Exactly solvable pieces for the mixed-spin (3/2, 1) Heisenberg model on the Union Jack lattice with centred triangles, J = (1, 1, 1/2, 1)

Spins 3/2 (A and C sites) and 1 (B sites) sit on the infinite Union Jack lattice with centred triangles. Its 2D cell has six sites (A, B, C1 to C4), and A(1,0) is A shifted by (1,0) cells. Each cell's 18 bonds form four symmetry classes:
class 1, J₁ = 1: A–A(1,0), A–A(0,1) (making a connected net)
class 2, J₂ = 1: A–B, A–B(1,0), A–B(0,−1), A–B(1,−1) (making a connected net)
class 3, J₃ = 1/2: A–C1, A–C1(1,0), A–C2, A–C2(1,0), A–C3, A–C3(0,−1), A–C4, A–C4(0,−1) (spokes, making a connected net)
class 4, J₄ = 1: B–C1(0,1), B–C2, B–C3, B–C4(−1,0) (spokes, making four-arm stars)
H = Σ J Sᵢ·Sⱼ counts each bond once, with ħ = 1. Bound the ground-state energy per site, e.

Decimal bounds are rounded outwards (lower ones down, upper ones up). Gaps and percentages come from the printed numbers.

Let cₖ be the mean of ⟨S·S⟩ over class k. The classes have 1/3, 2/3, 4/3 and 2/3 bonds per site, so e = (1/3)c₁ + (2/3)c₂ + (2/3)c₃ + (2/3)c₄. An operator inequality on a small piece, averaged over its symmetry copies, constrains c₁, c₂, c₃ and c₄ in any state. Minimizing e under such constraints gives a lower bound. A piece's sites are numbered as listed, and a sum of spins shares its letter with its quantum number.

Single bonds allow −15/4 ≤ c₁, c₃ ≤ 9/4 for spins 3/2 and 3/2 and −5/2 ≤ c₂, c₄ ≤ 3/2 for spins 1 and 3/2, so e ≥ −85/12, with the optimum c = (−15/4, −5/2, −15/4, −5/2).

Stars.
(a) On the eight-arm star {B, A, C2, C3, A(−1,0), A(0,1), C1(0,1), C4(−1,0), A(−1,1)}, K = S₂+…+S₉ and T = S₁+K give S₁·K = (1/2)T(T+1) − (1/2)K(K+1) − 1, with minimum −13 at (K, T) = (12, 11) (next −12 at (11, 10), then −11 at (10, 9)). Its bonds 1–2, 1–5, 1–6, 1–9 (class 2) and 1–3, 1–4, 1–7, 1–8 (class 4) give 4c₂ + 4c₄ ≥ −13, which the last optimum's −20 violates.
(b) On the twelve-arm star {A, C1, C2, C3, C4, A(1,0), A(−1,0), A(0,1), A(0,−1), C1(1,0), C2(1,0), C3(0,−1), C4(0,−1)}, K = S₂+…+S₁₃ and T = S₁+K give S₁·K = (1/2)T(T+1) − (1/2)K(K+1) − 15/8, with minimum −57/2 at (K, T) = (18, 33/2) (next −27 at (17, 31/2), then −51/2 at (16, 29/2)). Its four class-1 and eight class-3 bonds give 4c₁ + 8c₃ ≥ −57/2, which the last optimum's −45 violates.
By (a) and (b), e = (1/6)(4c₂ + 4c₄) + (1/12)(4c₁ + 8c₃) ≥ −13/6 − 19/8 = −109/24, now at c = (−9/4, −3/2, −39/16, −7/4).

Simplices.
(c) On the tetrahedron {B, A, C3, A(0,1)}, T = S₁+S₂+S₃+S₄ gives S₁·S₂ + S₁·S₃ + S₁·S₄ + S₂·S₃ + S₂·S₄ + S₃·S₄ = (1/2)T(T+1) − 53/8, with minimum −25/4 at T = 1/2 (next −19/4 at 3/2, then −9/4 at 5/2). Its bonds 2–4 (class 1), 1–2, 1–4 (class 2), 2–3, 3–4 (class 3) and 1–3 (class 4) give c₁ + 2c₂ + 2c₃ + c₄ ≥ −25/4, which the last optimum's −95/8 violates.
The new optimum also rests on a piece of an earlier kind.
(d) On the four-arm star {B, C2, C3, C1(0,1), C4(−1,0)}, K = S₂+S₃+S₄+S₅ and T = S₁+K give S₁·K = (1/2)T(T+1) − (1/2)K(K+1) − 1, with minimum −7 at (K, T) = (6, 5) (next −6 at (5, 4), then −5 at (4, 3)). Its four bonds of class 4 give 4c₄ ≥ −7, which the last optimum's −7 just meets.
By (d) and (c), e = (1/12)(4c₄) + (1/3)(c₁ + 2c₂ + 2c₃ + c₄) ≥ −7/12 − 25/12 = −8/3, now at c = (−3/8, 3/8, −39/16, −7/4).

Complete multipartite pieces gain nothing, as c = (−3/8, 3/8, −39/16, −7/4) still satisfies all 14 inequalities kept for these pieces, which aren't listed here.

Pieces with weighted inner bonds.
(e) On the tetrahedron {C1, B(0,−1), A, A(−1,0)}, K = S₂+S₃+S₄ and T = S₁+K give 2S₁·K + S₂·S₃ + S₂·S₄ + S₃·S₄ = T(T+1) − (1/2)K(K+1) − 17/2, with minimum −43/4 at (K, T) = (2, 1/2) and (3, 3/2) (next −39/4 at (4, 5/2), then −35/4 at (1, 1/2)). Its bonds 3–4 (class 1), 2–3, 2–4 (class 2), 1–3, 1–4 (class 3) and 1–2 (class 4), counted with their weights, give c₁ + 2c₂ + 4c₃ + 2c₄ ≥ −43/4, which the last optimum's −103/8 violates.
(f) On the 5-site piece {B, C1(0,1), A, C2, C3}, K = S₄+S₅, L = S₃+K, M = S₂+L and T = S₁+M give 7S₁·M + 2S₃·K = (7/2)T(T+1) − (7/2)M(M+1) + L(L+1) − K(K+1) − 43/4, with minimum −42 at (K, L, M, T) = (3, 5/2, 4, 3) and (3, 7/2, 5, 4) (next −40 at (3, 3/2, 3, 2) and (3, 9/2, 6, 5)). Its bonds 1–3 (class 2), 3–4, 3–5 (class 3) and 1–2, 1–4, 1–5 (class 4), counted with their weights, give 7c₂ + 4c₃ + 21c₄ ≥ −42, which the last optimum's −351/8 violates.
(g) On the 6-site piece {B, A, C2, A(−1,0), C3, A(0,1)}, K = S₁+S₂, L = S₃+S₄, M = S₅+S₆, N = L+M and T = K+N give 6K·N + 5S₅·S₆ + 5S₃·S₄ + 11S₁·S₂ = 3T(T+1) − 3N(N+1) + (5/2)M(M+1) + (5/2)L(L+1) + (5/2)K(K+1) − 553/8, with minimum −66 at (K, L, M, N, T) = (1/2, 0, 1, 1, 1/2), (5/2, 2, 2, 4, 3/2), (5/2, 2, 3, 5, 5/2) and (5/2, 3, 3, 6, 7/2) (next −131/2 at (3/2, 1, 1, 2, 1/2)), up to swapping like groups of sites. Its two class-1, three class-2, four class-3 and two class-4 bonds, counted with their weights, give 12c₁ + 23c₂ + 22c₃ + 12c₄ ≥ −66, which the last optimum's −141/2 violates.
By (d), (e), (f) and (g), e = (21/356)(4c₄) + (5/267)(c₁ + 2c₂ + 4c₃ + 2c₄) + (1/267)(7c₂ + 4c₃ + 21c₄) + (7/267)(12c₁ + 23c₂ + 22c₃ + 12c₄) ≥ −147/356 − 215/1068 − 14/89 − 154/89 = −668/267, now at c = (−397/356, 63/356, −1155/712, −7/4).

Trial states give upper bounds.
Put C2 and C3 down and A, B, C1 and C4 up, reversing with each step along the first or second axis. Then 2 of 2, 2 of 4, 4 of 8 and 4 of 4 bonds are antiparallel, so c = (−9/4, 0, 0, −3/2) and e ≤ −7/4 = −1.75.
On each antiparallel bond, with i up and j down, now apply exp(−2iθ SˣᵢSʸⱼ), and write s = sin θ, u = cos θ. These gates commute, and a partner of spin S shortens a site's mean spin by u^(2S). Summing 2S over a site's partners gives m = 28 (A), 18 (B) and 5 (C1, C2, C3, C4). With g = uᵐ⁻¹, a gated bond's ⟨S·S⟩ is multiplied by gᵢgⱼ + s(gᵢ + gⱼ), and any other's by u^(2S) for each partner that its ends don't share:
  c₁ = −(9/4)u⁵⁴ − (9/2)su²⁷
  c₂ = (3/4)u²² − (3/4)u⁴⁴ − (3/4)su¹⁷ − (3/4)su²⁷
  c₃ = (9/8)u²³ − (9/8)u³¹ − (9/8)su⁴ − (9/8)su²⁷
  c₄ = −(3/2)u²¹ − (3/2)su⁴ − (3/2)su¹⁷
At s = 0.07, c ≈ (−2.2653, −0.0621, −0.1310, −1.6293) and e ≤ −1.9700.

Each row keeps the pieces above it, except in the last column. Gaps run from the exact fractions above to the −1.9700 of the gated state, relative to its magnitude.
pieces added | inequalities kept for these pieces (the strongest for each left side) | e ≥ | gap | e ≥ from these and single bonds
single bonds | 8 | −7.0834 | 260% | −7.0834
stars | 17 | −4.5417 | 131% | −4.5417
simplices | 4 | −2.6667 | 35% | −2.9167
complete multipartite pieces | 14 | −2.6667 | 35% | −4.0834
pieces with weighted inner bonds | 355 | −2.5019 | 27% | −2.5322
The last column also rests on:
  4c₂ ≥ −8, from equal weights on the square {B(1,0), B(1,−1), A, A(1,0)} (opposite corners first)
  c₁ + c₂ + 2c₃ + c₄ ≥ −31/4, from equal weights on the braced square {C2, A(−1,0), B, A}
  2c₁ + 4c₃ ≥ −19/2, from weights 2 (3–4) and 1 (1–3, 1–4, 2–3, 2–4) on the braced square {C1(1,0), C2(1,0), A, A(1,0)}
  4c₁ − 12c₂ ≥ −15, from weights 1 (2–4, 2–5, 3–4, 3–5) and −3 (1–2, 1–3, 1–4, 1–5) on the square pyramid {B, A, A(−1,1), A(−1,0), A(0,1)}
  for simplices, e = (1/3)c₄ + (1/3)(c₁ + 2c₂ + 2c₃ + c₄) ≥ −5/6 − 25/12 = −35/12
  for complete multipartite pieces, e = (1/3)c₄ + (1/12)(4c₂) + (1/3)(c₁ + c₂ + 2c₃ + c₄) ≥ −5/6 − 2/3 − 31/12 = −49/12
  for pieces with weighted inner bonds, e = (19/1602)(2c₁ + 4c₃) + (2/801)(4c₁ − 12c₂) + (14/801)(7c₂ + 4c₃ + 21c₄) + (20/801)(12c₁ + 23c₂ + 22c₃ + 12c₄) ≥ −361/3204 − 10/267 − 196/267 − 440/267 = −8113/3204
Of the inequalities kept in all rows together, 379 aren't printed above, as no bound in the table needs them.

So −2.5019 ≤ e ≤ −1.9700. The gated state leaves slack 0.4828 in (d), 4.5779 in (e), 6.8260 in (f) and 14.9545 in (g). Multiplied by 21/356, 5/267, 1/267 and 7/267, that is 5%, 16%, 5% and 74% of the gap of 0.5319. With e ≤ −1.9700, single bonds and the lettered inequalities force −2.420 ≤ c₃ ≤ 2.170; −1.750 ≤ c₄ ≤ 0.144.

Varying J₂ alone also uses:
  2c₁ + 4c₃ ≥ −19/2, as above
  2c₁ + 10c₂ + 4c₃ + 5c₄ ≥ −20, from weights 5 (1–2, 1–3, 1–4) and 2 (2–3, 2–4, 3–4) on the tetrahedron {B, A, C2, A(−1,0)}
  2c₁ + 10c₂ + 4c₃ + 10c₄ ≥ −55/2, from weights 5 (1–2, 1–3, 1–4, 1–5) and 2 (3–4, 3–5, 4–5) on the 5-site piece {B, C1(0,1), A, C2, A(−1,0)}
  8c₁ + 16c₂ + 16c₃ + 6c₄ ≥ −45, from weights 8 (1–2), 4 (1–3, 1–4, 1–5, 1–6, 2–3, 2–4, 2–5, 2–6) and 3 (3–4, 5–6) on the 6-site piece {A, A(1,0), B(1,0), C2(1,0), B(1,−1), C1(1,0)}
  8c₂ + 4c₃ + 8c₄ ≥ −21, from weights 2 (1–2, 1–3, 1–4, 1–5, 1–6, 1–7, 1–8, 1–9) and 1 (2–3, 4–5, 6–7, 8–9) on the four-triangle windmill {B, A, C2, C3, A(0,1), A(−1,0), C4(−1,0), C1(0,1), A(−1,1)}
The bound is then a broken line:
J₂ | optimal c | e ≥
0 to 25/26 | (−149/100, 19/50, −163/100, −7/4) | −11/4 + (19/75)J₂
25/26 to 53/48 | (−397/356, 63/356, −1155/712, −7/4) | −1399/534 + (21/178)J₂
53/48 to 29/25 | (−122/67, −99/268, −357/536, −7/4) | −1783/804 − (33/134)J₂
29/25 to 11/8 | (−2117/1892, −453/946, −1869/1892, −1563/946) | −12107/5676 − (151/473)J₂
11/8 to 107/56 | (−47/44, −15/22, −39/44, −3/2) | −257/132 − (5/11)J₂
107/56 to 2 | (31/252, −17/18, −403/252, −37/42) | −1219/756 − (17/27)J₂